Five strictly correlated dipoles in a row of four model atoms

On a continuous line, the density ρ is a sum of normalized peaks, with weights 1.75 for exp(−3|x|), 1.25 for exp(−|x − 5|), 1 for exp(−2|x − 11|) and 1 for exp(−2|x − 15|). Pairs at distance d repel with w = 1/d³. V is the least mean repulsion of any plan, a joint distribution of the five positions with density ρ.

Bounds on the repulsion are rounded outwards (lower ones down, upper ones up), but the terms of a sum to the nearest. Gaps come from the printed numbers.

Let N(x) be the mean number to the left of x. For falling, convex w, Seidl's plan is optimal (Colombo, De Pascale and Di Marino): draw t uniformly from (0, 1), and put the dipoles where N(x) = t, t + 1, t + 2, t + 3 and t + 4. It keeps the count in every interval as steady as whole numbers allow. Here the dipoles' territories meet at x = 0.05, 4.08, 9.07 and 13.01.

To bound its energy, cut t into K equal slices. Since w is convex, a pair's mean repulsion in a slice is at least w at its mean distance (Jensen), and at most the chord of w there, drawn across all distances that the positions' ranges allow (w at the least, if they are unbounded). For K = 5, with the chords from unrounded positions:
t | ranges of the positions | mean positions | repulsion ≥ | ≤
0 to 0.2 | −∞ to −0.50, 0.05 to 0.15, 4.08 to 4.67, 9.07 to 10.55, 13.01 to 14.54 | −0.838, 0.098, 4.406, 10.109, 14.087 | 1.219 + 0.007 + 0.001 + 0.0003 + 0.013 + 0.001 + 0.0004 + 0.005 + 0.001 + 0.016 ≥ 1.26 | 6.23
0.2 to 0.4 | −0.50 to −0.26, 0.15 to 0.30, 4.67 to 5.04, 10.55 to 10.89, 14.54 to 14.89 | −0.367, 0.220, 4.867, 10.738, 14.736 | 4.944 + 0.007 + 0.001 + 0.0003 + 0.010 + 0.001 + 0.0003 + 0.005 + 0.001 + 0.016 ≥ 4.98 | 8.60
0.4 to 0.6 | −0.26 to −0.13, 0.30 to 0.57, 5.04 to 5.45, 10.89 to 11.11, 14.89 to 15.11 | −0.191, 0.418, 5.230, 11.002, 15.000 | 4.427 + 0.006 + 0.001 + 0.0003 + 0.009 + 0.001 + 0.0003 + 0.005 + 0.001 + 0.016 ≥ 4.46 | 7.90
0.6 to 0.8 | −0.13 to −0.03, 0.57 to 2.48, 5.45 to 6.14, 11.11 to 11.46, 15.11 to 15.46 | −0.077, 1.096, 5.753, 11.267, 15.265 | 0.6196 + 0.0050 + 0.0007 + 0.0003 + 0.0099 + 0.0010 + 0.0004 + 0.0060 + 0.0012 + 0.0156 ≥ 0.65 | 3.33
0.8 to 1 | −0.03 to 0.05, 2.48 to 4.08, 6.14 to 9.07, 11.46 to 13.01, 15.46 to ∞ | 0.01, 3.49, 7.06, 11.92, 15.96 | 0.024 + 0.003 + 0.001 + 0.0002 + 0.022 + 0.002 + 0.001 + 0.009 + 0.001 + 0.015 ≥ 0.07 | 0.23

Averaging over the slices, with the last upper bound standing for V in gap/V:
K | V ≥ | V ≤ | gap/V | time
1 | 0.44 | no bound | – | 0.02 s
2 | 1.42 | 43.57 | 1646% | 0.03 s
5 | 2.284 | 5.258 | 116% | 0.05 s
20 | 2.543 | 2.703 | 6.2% | 0.2 s
100 | 2.5598 | 2.5668 | 0.27% | 0.9 s
500 | 2.56068 | 2.56102 | 0.013% | 4 s

The dual certificate is the Kantorovich potential u, whose slope at x is the leftward force from the other dipoles when one is at x. With u(−∞) = 0, uncertified and from unrounded positions:
x | ρ | N(x) | the others | u′ | u
−1 | 0.13 | 0.045 | 0.1, 4.2, 9.8, 13.8 | 2.29 | 0.85
0 | 2.6 | 0.879 | 3.4, 6.6, 11.7, 15.7 | 0.02 | 13.87
1 | 0.14 | 1.718 | −0.1, 5.8, 11.3, 15.3 | −2.30 | 0.87
2 | 0.038 | 1.779 | 0.0, 6.0, 11.4, 15.4 | −0.16 | 0.15
3 | 0.085 | 1.834 | 0.0, 6.3, 11.6, 15.6 | −0.01 | 0.08
4 | 0.23 | 1.980 | 0.0, 8.3, 12.5, 16.6 | −0.003 | 0.09
5 | 0.63 | 2.375 | −0.3, 0.3, 10.9, 14.9 | −0.01 | 0.08
6 | 0.23 | 2.770 | 0.0, 1.8, 11.4, 15.4 | −0.01 | 0.07
7 | 0.085 | 2.916 | 0.0, 3.7, 11.9, 15.9 | −0.02 | 0.05
8 | 0.034 | 2.970 | 0.0, 4.0, 12.4, 16.4 | −0.003 | 0.04
9 | 0.030 | 2.998 | 0.0, 4.1, 12.9, 17.7 | 0.01 | 0.04
10 | 0.14 | 3.063 | −0.9, 0.1, 4.3, 14.0 | 0.01 | 0.05
11 | 1.0 | 3.499 | −0.2, 0.4, 5.2, 15.0 | 0.01 | 0.06
12 | 0.14 | 3.933 | 0.0, 3.8, 7.2, 16.0 | 0.01 | 0.07
13 | 0.037 | 4.000 | 0.0, 4.1, 9.1, 18.9 | −0.01 | 0.07
14 | 0.14 | 4.066 | −0.9, 0.1, 4.3, 10.0 | −0.01 | 0.05
15 | 1.0 | 4.500 | −0.2, 0.4, 5.2, 11.0 | −0.01 | 0.04
16 | 0.14 | 4.932 | 0.0, 3.8, 7.2, 12.0 | −0.01 | 0.03

Moving the peaks, with their shapes fixed (K = 200):
centres | V ≥ | V ≤
0, 2.5, 5.5, 7.5 | 3.5453 | 3.5472
0, 3.75, 8.25, 11.25 | 2.7725 | 2.7745
0, 7.5, 16.5, 22.5 | 2.4724 | 2.4744
0, 10, 22, 30 | 2.4600 | 2.4621